Temple and Schur bounds for Ni₃Cr as a three-armed star

Site 1 is Cr³⁺ (s = 3/2); sites 2, 3, 4 are Ni²⁺ (s = 1). H = Σ J Sᵢ·Sⱼ over 3 bonds (model values, cm⁻¹):
J = 14 on 1–3
J = 10 on 1–2, 1–4
Bound E(S), the lowest energy of total spin S, and find the ground state's spin.

Bounds are rounded outwards (lower ones down, upper ones up), and the terms of Schur's sum are rounded up. Errors and differences come from the printed numbers.

With S(…) summing spins, H is H₀ = 10 S₁·S(2,3,4) plus V = 4 S₁·S₃. If S(2,4) and S(2,3,4) have spins a and b, H₀ has Kambe's levels ε = −5 b(b+1) + 5 S(S+1) − 18.75. Also 4 S₁·S₃ ≥ −4×1×(3/2 + 1) = −10.

By Weyl, a sector's nth level is at least its nth ε − 10; ρ is this bound for n = 2. Its first Kambe state has ⟨H⟩ = η ≥ E, where each bond of V adds J × projection factors × the dot product of the groups it joins. V's squared elements w to other states follow from 6j symbols, and only nonzero ones are listed. Temple gives E ≥ η − Σw/(ρ − η) if η < ρ. The Schur complement gives E ≥ L if L < ρ and Σ w/(ε − 10 − L) ≤ η − L.

S = 3/2, 7 multiplets: (a, b) = (2, 3) at ε = −60, (1, 2) at −30, (2, 2) at −30, (0, 1) at −10, …
  η = −60 + 4×(1/3)×(−6) = −68, and ρ = −40.
  To (2, 2) at −30: w = 4²×7/10 = 11.2
  Temple: E ≥ −68 − 11.2/28 ≥ −68.400.
  Schur: L = −68.395 works, as 11.2/28.395 ≤ 0.3945 ≤ 0.395.

S = 1/2, 5 multiplets: (a, b) = (1, 2) at ε = −45, (2, 2) at −45, (0, 1) at −25, (1, 1) at −25, …
  η = −45 + 4×(1/2)×(−9/2) = −54. The lowest ε is degenerate, so Weyl's E ≥ −55 stands.

Diagonalization certifies −68.31255 ≤ E(3/2) ≤ −68.31254. Errors from that upper end, relative to η − E ≈ −68 + 68.31254 = 0.31254, with Schur and Ritz keeping the lowest Kambe states exactly:
  Weyl: ≥ −70 (540%)
  Temple: ≥ −68.400 (28%)
  1 state: ≥ −68.395 (26%), ≤ −68 (100%)
  3 states: ≥ −68.3136 (0.34%), ≤ −68.3084 (1.3%)
  6 states: ≥ −68.31255 (<0.01%), ≤ −68.31254 (<0.01%)
Second-order perturbation theory, −68 − 11.2/30 ≈ −68.373, is too low by 19% of η − E.

For other spins Weyl gives E(5/2) ≥ −45 from (2, 3), E(7/2) ≥ −10 from (2, 3), E(9/2) ≥ 35 from (2, 3). So S = 3/2 is lowest, by between −55 + 68.31254 = 13.31254 and −54 + 68.31255 = 14.31255 cm⁻¹.